Weighted cluster bounds for the ionic Hubbard model on a chain with four-rings and six sites per cell at n = 1

Spin-½ electrons move on an infinite one-dimensional lattice with sites A, B, C, D, E and F in each cell. Each cell's bonds, with the far end's cell offset in brackets, are of seven types:
  α: A–C
  β: A–E, E–A(1)
  γ: B–C
  δ: B–D, D–B(1)
  ζ: B–E, E–B(1)
  θ: D–F
  ι: E–F
Coordination numbers are 3 for A and D, 5 for B and E, and 2 for C and F.

  H = −Σ_bonds t T_ij + Σ_sites [(U/2) q_i² + ε q_i],

with T_ij = Σ_σ (c†_iσ c_jσ + h.c.) and q_i = n_i − 1. Here t = 1 and U = 3; ε = 1 on A, B and F; ε = −1 on C, D and E. There is n = 1 electron per site, and e is the ground-state energy per site. How well do clusters of 2 to 7 sites, and stars, bound e from below?

Bounds are rounded outwards (lower ones down, upper ones up), and levels are rounded down unless marked “about”. Unless stated otherwise, gaps and percentages come from the printed numbers.

Single bonds. Sharing each site's terms equally among its bonds writes H as a sum of two-site operators h.
  α, 1 per cell (1 = A, 2 = C): h = −T_12 + 0.5 q_1² + 0.75 q_2² + (1/3) q_1 − 0.5 q_2. Its lowest level, with two electrons, is −1.5605.
  β, 2 per cell (1 = A, 2 = E): h = −T_12 + 0.5 q_1² + 0.3 q_2² + (1/3) q_1 − 0.2 q_2. Its lowest level, with two electrons, is −1.6864.
  γ, 1 per cell (1 = B, 2 = C): h = −T_12 + 0.3 q_1² + 0.75 q_2² + 0.2 q_1 − 0.5 q_2. Its lowest level, with two electrons, is −1.6134.
  δ, 2 per cell (1 = B, 2 = D): h = −T_12 + 0.3 q_1² + 0.5 q_2² + 0.2 q_1 − (1/3) q_2. Its lowest level, with two electrons, is −1.6864.
  ζ, 2 per cell (1 = B, 2 = E): h = −T_12 + 0.3(q_1² + q_2²) + 0.2 q_1 − 0.2 q_2. Its lowest level, with two electrons, is −1.7517.
  θ, 1 per cell (1 = D, 2 = F): h = −T_12 + 0.5 q_1² + 0.75 q_2² − (1/3) q_1 + 0.5 q_2. Its lowest level, with two electrons, is −1.5605.
  ι, 1 per cell (1 = E, 2 = F): h = −T_12 + 0.3 q_1² + 0.75 q_2² − 0.2 q_1 + 0.5 q_2. Its lowest level, with two electrons, is −1.6134.
The minima add, so e ≥ [−1.5605 + 2 × (−1.6864) − 1.6134 + 2 × (−1.6864) + 2 × (−1.7517) − 1.5605 − 1.6134]/6 ≥ −2.7662.

Stars. Give each site its own terms and half of each of its bonds. Its neighbours then enter through a single orbital 2, with hopping ½√(Σt²).
  A: Σt² = 3 × 1², so h = −√0.75 T_12 + 1.5 q_1² + q_1, with lowest level −1.2545 at N = 2.
  B: Σt² = 5 × 1², so h = −√1.25 T_12 + 1.5 q_1² + q_1, with lowest level −1.7192 at N = 2.
  C: Σt² = 2 × 1², so h = −√0.5 T_12 + 1.5 q_1² − q_1, with lowest level −0.9691 at N = 2.
  D: Σt² = 3 × 1², so h = −√0.75 T_12 + 1.5 q_1² − q_1, with lowest level −1.2545 at N = 2.
  E: Σt² = 5 × 1², so h = −√1.25 T_12 + 1.5 q_1² − q_1, with lowest level −1.7192 at N = 2.
  F: Σt² = 2 × 1², so h = −√0.5 T_12 + 1.5 q_1² + q_1, with lowest level −0.9691 at N = 2.
So e ≥ [−1.2545 − 1.7192 − 0.9691 − 1.2545 − 1.7192 − 0.9691]/6 ≥ −1.3143.

Upper bounds come from trial states. Uncorrelated sites, filled at random so as to minimize just the on-site terms, have energy 0. A Hartree–Fock state (local spins up to 0.13, hardly any net spin) gives e ≤ −0.9131. Matrix-product states of bond dimension 16, 40 and 100 give e ≤ −0.9436, −0.9848 and −0.9929. A gap is the distance from a lower bound to −0.9929, relative to the energy 0.9929 gained over the uncorrelated sites.

Anderson's clusters. Averaging a ground state over the lattice's symmetries keeps its energy and gives equivalent terms equal means. So if a cluster operator h has the same total coefficient, for each type of term, as one cell of H − μ Σ q_i, then 6e = ⟨h⟩, which is at least the lowest level λ of h over all sectors of particle number and Sᶻ. Each bound has its own best μ, and a cluster's means refer to a mixture of the lowest states of h with the right density. Several clusters (I, II, …) may share h, and then their λ add. In equal sharing, each of them counts once for every symmetric copy that it has per cell. The table gives the lower bound on e when each total is shared equally, and when the shares are optimized. Sites are named by position, so B1 is site B of cell 1.
row | sites | shape | bonds | largest sector | equal weights | optimized | gap | seconds
(a) | A0 B0 C0; D0 E0 F0; A0 B0 E0; B0 C0 D0 | path; path; path; path | 1α 1γ; 1θ 1ι; 1β 1ζ; 1γ 1δ | 9 | −2.0052 | −1.9508 | 96% | 0.2
(b) | A0 B0 C0; D0 E0 F0; A0 B0 E0; B0 D0 F0 | path; path; path; path | 1α 1γ; 1θ 1ι; 1β 1ζ; 1δ 1θ | 9 | −2.0115 | −1.9469 | 96% | 0.2
(c) | A0 B0 C0 E0; B0 D0 E0 F0 | 4-ring; 4-ring | 1α 1β 1γ 1ζ; 1δ 1ζ 1θ 1ι | 36 | −1.5468 | −1.5357 | 55% | <0.1
(d) | A0 B0 C0 D0 E0; B0 D0 E0 F0 B1 | 4-ring, one dangling site; three 4-rings | 1α 1β 1γ 1δ 1ζ; 2δ 2ζ 1θ 1ι | 100 | −1.3484 | −1.3100 | 32% | 0.3
(e) | A0 B0 C0 E0 F0; B0 D0 E0 F0 B1 | 4-ring, one dangling site; three 4-rings | 1α 1β 1γ 1ζ 1ι; 2δ 2ζ 1θ 1ι | 100 | −1.3033 | −1.2534 | 26% | 0.2
(f) | A0 B0 C0 D0 E0 F0 | two 4-rings | 1α 1β 1γ 1δ 1ζ 1θ 1ι | 400 | −1.3639 | −1.3639 | 37% | <0.1
(g) | A0 B0 C0 D0 E0 F0 B1 | four 4-rings | 1α 1β 1γ 2δ 2ζ 1θ 1ι | 1225 | −1.2438 | −1.2166 | 23% | 1
With equal weights (f) loses to some smaller cluster.

Number the sites as listed, from 1. Row (c) has bonds α 13, β 14, γ 23, ζ 24 in I and δ 12, ζ 13, θ 24, ι 34 in II. Its optimized weights, at μ = 0, round to
  h on I = −T_13 − 2 T_14 − T_23 − T_24 + 1.5 q_1² − 0.06 q_2² + 1.5 q_3² + 1.56 q_4² + q_1 − 0.09 q_2 − q_3 − 1.09 q_4.
  h on II = −2 T_12 − T_13 − T_24 − T_34 + 1.56 q_1² + 1.5 q_2² − 0.06 q_3² + 1.5 q_4² + 1.09 q_1 − q_2 + 0.09 q_3 + q_4.
With 0, 1, 2, … electrons the lowest levels are about 5.68, 1.34, −2.30, −4.06, −4.607, −4.32, −3.75, −0.76, 3.32 on I; 3.32, −0.76, −3.75, −4.32, −4.607, −4.06, −2.30, 1.34, 5.68 on II. The proved minima give e ≥ [−4.6071 − 4.6071]/6 = −1.5357.

Row (g) has bonds α 13, β 15, γ 23, δ 24 47, ζ 25 57, θ 46, ι 56. In its certificate, at μ = 0.11, h is the sum over rows of the coefficient times the average of the operators.
operators | equal share | mean at equal shares (uncertified) | optimized coefficient, rounded
T_ij on δ bonds, total −2:
  T_24 | 1/2 | 1.02 | −1.12
  T_47 | 1/2 | 0.99 | −0.88
T_ij on ζ bonds, total −2:
  T_25 | 1/2 | 0.06 | −1.47
  T_57 | 1/2 | 0.71 | −0.53
q_i² on B, total 1.5:
  q_2² | 1/2 | 0.42 | 1.33
  q_7² | 1/2 | 0.38 | 0.17
q_i on B, total 0.89:
  q_2 | 1/2 | −0.27 | 0.72
  q_7 | 1/2 | −0.24 | 0.17
The terms that leave no choice add −T_13 − 2 T_15 − T_23 − T_46 − T_56 + 1.5 q_1² + 1.5 q_3² + 1.5 q_4² + 1.5 q_5² + 1.5 q_6² + 0.89 q_1 − 1.11 q_3 − 1.11 q_4 − 1.11 q_5 + 0.89 q_6.
The levels are about 9.66, 4.66, 0.18, −2.77, −5.00, −6.51, −7.299, −7.299, −6.96, −6.30, −4.99, −3.10, −0.54, 3.67, 8.34. The proved minimum gives e ≥ −7.2995/6 ≥ −1.2166. Equal weights let ⟨T_57⟩ exceed ⟨T_25⟩ by 0.65, and the optimum brings both to about 0.34.

Reweighting (g) gains 0.0272, or 11% of its gap at equal weights. By the unrounded bounds of separate runs, reweighting only T_ij gives 85% of that gain, only q_i² gives 1% and only q_i gives under 1%. Reweighting all but T_ij gives 1%, all but q_i² gives 86% and all but q_i gives 94%.

The gap 0.2237 of (g) splits among the terms of H by the difference of their uncertified means:
term | coefficient per site | mean in the bound | in the best trial state | part of the gap
T_ij on α bonds | −1/6 | 0.428 | 0.898 | −0.078
T_ij on β bonds | −1/3 | 1.599 | 0.865 | 0.245
T_ij on γ bonds | −1/6 | 1.333 | 1.110 | 0.037
T_ij on δ bonds | −1/3 | 1.020 | 0.865 | 0.052
T_ij on ζ bonds | −1/3 | 0.344 | 0.252 | 0.031
T_ij on θ bonds | −1/6 | 0.856 | 0.898 | −0.007
T_ij on ι bonds | −1/6 | 0.743 | 1.110 | −0.061
q_i² on A | 0.25 | 0.422 | 0.443 | 0.005
q_i² on B | 0.25 | 0.407 | 0.453 | 0.012
q_i² on C | 0.25 | 0.371 | 0.408 | 0.009
q_i² on D | 0.25 | 0.420 | 0.443 | 0.006
q_i² on E | 0.25 | 0.425 | 0.453 | 0.007
q_i² on F | 0.25 | 0.329 | 0.408 | 0.020
q_i on A | 1/6 | −0.274 | −0.319 | −0.008
q_i on B | 1/6 | −0.272 | −0.317 | −0.008
q_i on C | −1/6 | 0.290 | 0.310 | −0.003
q_i on D | −1/6 | 0.261 | 0.320 | −0.010
q_i on E | −1/6 | 0.237 | 0.317 | −0.013
q_i on F | 1/6 | −0.241 | −0.310 | −0.012

Result: −1.2166 ≤ e ≤ −0.9929, a gap of 23%. The lower bound comes from row (g), as worked above. The best mean-field energy found, −0.9131, is too high by 0.0798 to 0.3035.